Ground state of 22 particles with the inverse-cube repulsion 1/r³ on a sphere under gravity

22 identical classical particles lie on the sphere ρ² + z² = 1, each with the energy U = 5(1 + z) (ρ is the distance from the z axis). Each of the 231 pairs adds v = 1/r³, with r the straight-line distance. Enclose the lowest energy E₀ over all configurations.

Bounds are rounded outwards (lower ones down, upper ones up). Gaps come from the printed bounds, and shares of the gap are rounded so that they add up.

The tangent in r² at r = 1.45 gives v ≥ 0.82004 − 0.23402r² (rounded outwards). All points lie in a ball of squared radius 1, so Σ_pairs r² ≤ 484, while U ≥ 0, and E₀ ≥ 76.

The best of 600 numerical descents (point group C3v), with its particles grouped by place on the meridian, and with distances and energies from the unrounded positions:
particles | ρ | z | azimuths φ (°) | nearest r | ΣU | Σv within
1 | 0 | 1 | – | 0.815 | 10.00 | 0
3 | 0.744 | 0.668 | 97 217 337 | 0.811 | 25.02 | 1.40
3 | 0.873 | 0.488 | 37 157 277 | 0.79 | 22.32 | 0.87
6 | 1 | −0.02 | 0 74 120 194 240 314 | 0.728 | 29.41 | 9.52
3 | 0.91 | −0.415 | 37 157 277 | 0.696 | 8.77 | 0.77
3 | 0.771 | −0.637 | 97 217 337 | 0.721 | 5.44 | 1.26
3 | 0.418 | −0.908 | 37 157 277 | 0.696 | 1.38 | 7.88
Pairs between rows add 151.97. The total, verified and rounded up, gives E₀ ≤ 276.1.

Let K(x, x′) = Σ_m K_m(s, s′) cos m(φ − φ′), s being the place on the meridian. If each K_m is a positive semidefinite form in a few functions of s, then Σ_ij K, with i = j included, is a sum of squares. Subtracting it and sharing the one-body terms among the pairs gives E₀ ≥ 231 min [v − 2K(x, x′) + W(x) + W(x′)] with W = [U − K(x, x)]/21. With functions adapted to the trial configuration above, a semidefinite program picks K at sampled positions, and the minimum is then bounded rigorously on small cells that cover all positions. Its dual, the relaxed optimum, is a pair distribution that no configuration need have. The table gives its (uncertified) particle count and mean z in zones cut midway between the rows above. Gaps are relative to 22a|v′(a)| = 171, with a = 0.728 the median nearest distance.
functions for m = 0, 1, … | relaxed optimum | lower bound | gap | seconds
5 3 1 | 0.05 at 0.99, 0.66 at 0.65, 6.37 at 0.53, 0.19 at −0.02, 0.39 at −0.45, 14.18 at −0.61, 0.16 at −0.94 | 200.9 | 44% | 7.2
6 4 3 2 1 | 0.83 at 0.98, 2.15 at 0.73, 4.21 at 0.36, 4.54 at −0.01, 2.51 at −0.39, 6.38 at −0.68, 1.38 at −0.98 | 252.3 | 14% | 7.0
9 6 5 4 3 2 1 | 0.63 at 0.96, 2.92 at 0.76, 3.43 at 0.41, 5.63 at −0.02, 2.87 at −0.39, 3.69 at −0.65, 2.83 at −0.9 | 271.9 | 2.5% | 8.1
11 9 8 7 6 5 4 3 2 1 | 0.79 at 0.95, 3.21 at 0.73, 3.01 at 0.41, 5.39 at 0.02, 3.62 at −0.38, 3.25 at −0.66, 2.73 at −0.9 | 274.0 | 1.2% | 8.5
13 12 11 10 9 8 7 6 5 4 3 1 1 | 0.66 at 0.96, 3.2 at 0.74, 3.11 at 0.42, 5.7 at ≈0, 3.43 at −0.39, 3.27 at −0.67, 2.63 at −0.9 | 274.3 | 1.1% | 17

A harmonic costs nothing on a thin ring where its own sum vanishes. On the trial's largest row, the unrounded angles give Σ_ij cos m(φ − φ′) = 0, 0, 4.56, 0, 0, 20.06, 0, 0, 28.36, 0, 0, 0.47 for m = 1 to 12. Of the best kernel's gap of 1.8 (with shares from unrounded values), 31% is the trial's Σ_ij K, led by m = 0 (13%), m = 6 (10%) and m = 3 (7%). Passing from sampled positions to whole cells loses 20%, and the rest is pairs above the minimum.

The number n of particles with z > cos(π/8) ≈ 0.924 is 1 in the trial and 0.58 in the best kernel's relaxed optimum. Adding up the table's zones by their means would give 0.66, but the cut runs through a zone. Once n is fixed, pairs with two, one or no particles there can have separate minima. For n = 1 a new kernel gives 21 × 1.1884 + 210 × 1.1874 ≥ 274.3. One more kernel is made for n = 0 and one for n = 2 to 22 together (52 s in all), and each n takes the best bound from any kernel, the earlier ones included:
n | E, at least
0 to 1 | 274.3
2 | 274.5
3 | 275.6
4 to 22 | 276.8
Bounds above 276.1 rule out all but n = 0 to 3 for a ground state. In all, 274.3 ≤ E₀ ≤ 276.1, a gap of 1.1% against the tangent's 117%.